A sum of squares for a compass model in a field on an open chain of three sites

Each site has a spin ½ with Pauli matrices X, Y, Z, and a string is a product of these. Enclose the lowest eigenvalue E₀ of
  (a) H = −2Z₁Z₂ − 2X₂X₃ − Y₁ − Y₂ − Y₃
  (b) H = −X₁X₂ − Z₂Z₃ − 2Y₁ − 2Y₂ − 2Y₃
  (c) H = −4Z₁Z₂ − 4X₂X₃ − Y₁ − Y₂ − Y₃

Bounds are rounded outwards (lower ones down, upper ones up). Unless stated otherwise, percentages come from the rounded numbers as printed.

(a) Giving each term its own lowest eigenvalue, E₀ ≥ −7. The aim is to write the energy as a constant plus squares A†A, whose means cannot be negative. In A†A, two strings with real coefficients leave a cross term only if they commute, and a relative factor i reverses that. Take
  A₁ = 2Z₁Z₂ − Y₂ + 2iX₁Z₂
    A₁†A₁ = 9 − 8Y₁ + 4X₁X₂
  A₂ = 2 − 4X₂X₃ + iX₁Z₂ + 3iX₂Z₃
    A₂†A₂ = 30 − 16X₂X₃ − 8X₁Y₂X₃ − 24Y₃
  A₃ = 6 − 8Z₁Z₂ − 2Y₁ − 3iZ₁X₂ + 4iZ₁Y₂X₃
    A₃†A₃ = 129 − 96Z₁Z₂ − 24Y₁ − 48Y₂ − 64X₂X₃ − 12X₁X₂ + 16X₁Y₂X₃
Let W = 3A₁†A₁ + 2A₂†A₂ + A₃†A₃, and compare it with the energy term by term:
operator | coefficient in W | in 48H
Z₁Z₂ | −96 | −96
X₂X₃ | 2·(−16) − 64 = −96 | −96
Y₁ | 3·(−8) − 24 = −48 | −48
Y₂ | −48 | −48
Y₃ | 2·(−24) = −48 | −48
X₁X₂ | 3·4 − 12 = 0 | 0
X₁Y₂X₃ | 2·(−8) + 16 = 0 | 0
1 | 3·9 + 2·30 + 129 = 216 | 0
So 48H = W − 216. As ⟨W⟩ ≥ 0, E₀ ≥ −9/2 = −4.5.

For an upper bound, take the state (unnormalized, with Z = 1 on ↑):
  −4i|↑↑↑⟩ + 7|↑↑↓⟩ + 4|↑↓↑⟩ + i|↑↓↓⟩ + |↓↑↑⟩ + 4i|↓↑↓⟩ + 7i|↓↓↑⟩ − 4|↓↓↓⟩ on sites 1, 2 and 3, with ⟨Y₁⟩ = ⟨Y₃⟩ = 32/41, ⟨Y₂⟩ = 23/41, ⟨Z₁Z₂⟩ = ⟨X₂X₃⟩ = 24/41
This gives ⟨H⟩ = −2·(24/41) − 2·(24/41) − 32/41 − 23/41 − 32/41 = −183/41 ≤ −4.4634.

Hence −4.5 ≤ E₀ ≤ −4.4634, a gap of 0.82% of the trial energy's depth below the spectrum's mean (at 0). Numerically (uncertified) E₀ ≈ −4.4641, so the lower bound has 98% of the slack. Of the unrounded lower bound's slack in the ground state, in shares rounded to add up, the squares in turn hold 66%, 17%, 17%.

(b) Term by term, E₀ ≥ −8. Take
  A₁ = 4 − X₁X₂ − 4Y₁
    A₁² = 33 − 8X₁X₂ − 32Y₁
  A₂ = 4 − Z₂Z₃ − 4Y₃
    A₂² = 33 − 8Z₂Z₃ − 32Y₃
  A₃ = 4Z₂ − Z₃ + 4iX₂ − iX₁Y₂
    A₃†A₃ = 34 − 8Z₂Z₃ − 32Y₂ − 8X₁X₂
Let W = A₁² + A₂² + A₃†A₃:
operator | in W | in 16H
X₁X₂ | −8 − 8 = −16 | −16
Z₂Z₃ | −8 − 8 = −16 | −16
Y₁ | −32 | −32
Y₂ | −32 | −32
Y₃ | −32 | −32
1 | 33 + 33 + 34 = 100 | 0
So 16H = W − 100. Thus E₀ ≥ −25/4 = −6.25.

For an upper bound, take the state:
  −4i|↑↑↑⟩ + 3|↑↑↓⟩ + 4|↑↓↑⟩ + 5i|↑↓↓⟩ + 5|↓↑↑⟩ + 4i|↓↑↓⟩ + 3i|↓↓↑⟩ − 4|↓↓↓⟩ on sites 1, 2 and 3, with ⟨Y₁⟩ = ⟨Y₃⟩ = 32/33, ⟨Y₂⟩ = 31/33, ⟨X₁X₂⟩ = ⟨Z₂Z₃⟩ = 8/33
This gives ⟨H⟩ = −8/33 − 8/33 − 2·(32/33) − 2·(31/33) − 2·(32/33) = −206/33 ≤ −6.2424.

Hence −6.25 ≤ E₀ ≤ −6.2424, a gap of 0.12% of the trial energy's depth below the spectrum's mean (at 0). Numerically E₀ ≈ −6.24264, so the lower bound has 97% of the slack. The squares hold 25%, 25%, 50%.

(c) Term by term, E₀ ≥ −11. Take
  A₁ = 7 − 6X₂X₃ − 4Y₃ − 3iZ₁X₂ + 3iX₁Z₂
    A₁†A₁ = 119 − 84X₂X₃ − 56Y₃ − 36X₁Y₂X₃ − 18Y₁Y₂
  A₂ = 10 − 12Z₁Z₂ − 3Y₁ − 3Y₂ − 2iZ₂X₃ + 6iZ₁Y₂X₃
    A₂†A₂ = 302 − 240Z₁Z₂ − 60Y₁ − 60Y₂ − 156X₂X₃ + 18Y₁Y₂ + 36X₁Y₂X₃
Let W = A₁†A₁ + A₂†A₂:
operator | in W | in 60H
Z₁Z₂ | −240 | −240
X₂X₃ | −84 − 156 = −240 | −240
Y₁ | −60 | −60
Y₂ | −60 | −60
Y₃ | −56 | −60
X₁Y₂X₃ | −36 + 36 = 0 | 0
Y₁Y₂ | −18 + 18 = 0 | 0
1 | 119 + 302 = 421 | 0
So 60H = W − 421 − 4Y₃. As ⟨W⟩ ≥ 0 and no string's mean exceeds 1 in size, E₀ ≥ (−421 − 4)/60 = −85/12 ≥ −7.0834.

For an upper bound, take the state:
  −i|↑↑↑⟩ + 2|↑↑↓⟩ + |↑↓↑⟩ + i|↓↑↓⟩ + 2i|↓↓↑⟩ − |↓↓↓⟩ on sites 1, 2 and 3, with ⟨Y₁⟩ = ⟨Y₃⟩ = ⟨Z₁Z₂⟩ = ⟨X₂X₃⟩ = 2/3, ⟨Y₂⟩ = 1/3
This gives ⟨H⟩ = −4·(2/3) − 4·(2/3) − 2/3 − 1/3 − 2/3 = −7.

Hence −7.0834 ≤ E₀ ≤ −7, a gap of 1.2% of the trial energy's depth below the spectrum's mean (at 0). Numerically E₀ ≈ −7.0000, so the lower bound has all of the slack. The squares hold 33%, 40%, and the leftover terms 27%.